Weighted Anderson clusters for a spin-1 Heisenberg strip with four sites, one triangle and one pentagon per cell

Each cell n ∈ ℤ has spins aₙ, bₙ, cₙ and dₙ of length 1 (ħ = 1), and

H = Σₙ [aₙ·bₙ + bₙ·cₙ + aₙ·cₙ + bₙ·bₙ₊₁ + cₙ·dₙ + dₙ·aₙ₊₁].

Bound the ground-state energy per cell, e, by sharing each coupling among its copies in a finite cluster, equally and then optimally.

Gaps come from the printed, rounded bounds.

If the translates of K add up to H, then e is at least K's lowest level. All bounds are verified and rounded outwards. On the consecutive sites a₁, b₁, c₁, d₁, a₂, b₂ (written a₁…b₂), equal shares give

K = (1/2) (a₁·b₁ + a₂·b₂) + b₁·c₁ + a₁·c₁ + b₁·b₂ + c₁·d₁ + d₁·a₂.

The lowest sectors of K begin at −6.854 for total spin 0 (15 multiplets), −6.515 for 1 (36), −5.544 for 2 (40) and −3.812 for 3 (29). So e ≥ −6.854.

The lowest multiplet has ⟨a₁·b₁⟩ = −0.18 and ⟨a₂·b₂⟩ = −0.43. To first order, moving part of a positive coupling to a copy with a higher mean raises the level. Optimizing and rounding gives

K = a₁·b₁ + b₁·c₁ + a₁·c₁ + b₁·b₂ + c₁·d₁ + d₁·a₂.

The lowest sectors of K begin at −6.808 for total spin 0, −6.774 for 1, −6.114 for 2 and −4.292 for 3. So e ≥ −6.808. This cluster's −6.807 in the table below uses the shares before rounding.

Matrix-product states of bond dimension χ give e ≤ −5.362 (χ = 2), −5.672 (χ = 4), −5.770 (χ = 8), −5.841 (χ = 16), −5.876 (χ = 32) and −5.886 (χ = 48). For 5 of the 9 clusters tried, picked by their results, the table has the lower bound with equal shares, that level's total spin, and the bound with optimized shares. A gap is the distance to −5.886 as a fraction of |e| ≈ 5.886.

cluster | spins | states | equal shares | total spin | gap | optimized | gap | time
a₁…b₂ | 6 | 729 | −6.854 | 0 | 16% | −6.807 | 16% | 0.04 s
a₁…c₂ | 7 | 2187 | −6.659 | 0 | 13% | −6.520 | 11% | 0.05 s
a₁…d₂ | 8 | 6561 | −6.747 | 0 | 15% | −6.516 | 11% | 0.2 s
a₁…a₃ | 9 | 19683 | −6.554 | 0 | 11% | −6.471 | 9.9% | 0.7 s
b₁…b₃ | 9 | 19683 | −6.980 | 0 | 19% | −6.149 | 4.5% | 0.9 s

So −6.149 ≤ e ≤ −5.886. The lower bound comes from the row b₁…b₃, by a separate certificate that is not printed. Optimized, a₁…c₂ already beats the −6.554 of nine spins with equal shares. On a₁…c₂ optimizing gains 0.139. With the rest kept equal, reweighting aₙ·bₙ alone recovers 84% of the unrounded gain; bₙ·cₙ alone, 84%; aₙ·cₙ alone, under 0.1% (separate gains need not add up).

On b₁…b₃, the rounded shares below, listed from left to right, prove e ≥ −6.155. This cluster's −6.149 in the table above uses the shares before rounding. At the optimum, some state of the lowest level gives all copies of a term one mean. The means are uncertified.

term | copies' means at equal shares | new shares | common mean at the optimum | trial state
aₙ·bₙ | −0.09, −1.39 | 0.89, 0.11 | −0.411 | −0.358
bₙ·cₙ | −1.39, −0.09 | 0.11, 0.89 | −0.411 | −0.358
aₙ·cₙ | −1.56 | 1 | −1.152 | −1.136
bₙ·bₙ₊₁ | −1.35, −1.35 | 0.5, 0.5 | −1.371 | −1.263
cₙ·dₙ | −1.33, −1.27 | 0.31, 0.69 | −1.401 | −1.386
dₙ·aₙ₊₁ | −1.27, −1.33 | 0.69, 0.31 | −1.401 | −1.386

With coupling J on dₙ·aₙ₊₁, the cluster a₁…b₂ has these rounded best shares. The upper bounds use χ ≤ 16.

J | equal-share bound | shares of aₙ·bₙ | e ≥ | e ≤
0.25 | −5.743 | 1, 0 | −5.728 | −5.059
0.5 | −6.081 | 1, 0 | −6.057 | −5.258
1.5 | −7.712 | 1, 0 | −7.640 | −6.600
2 | −8.621 | 1, 0 | −8.524 | −7.437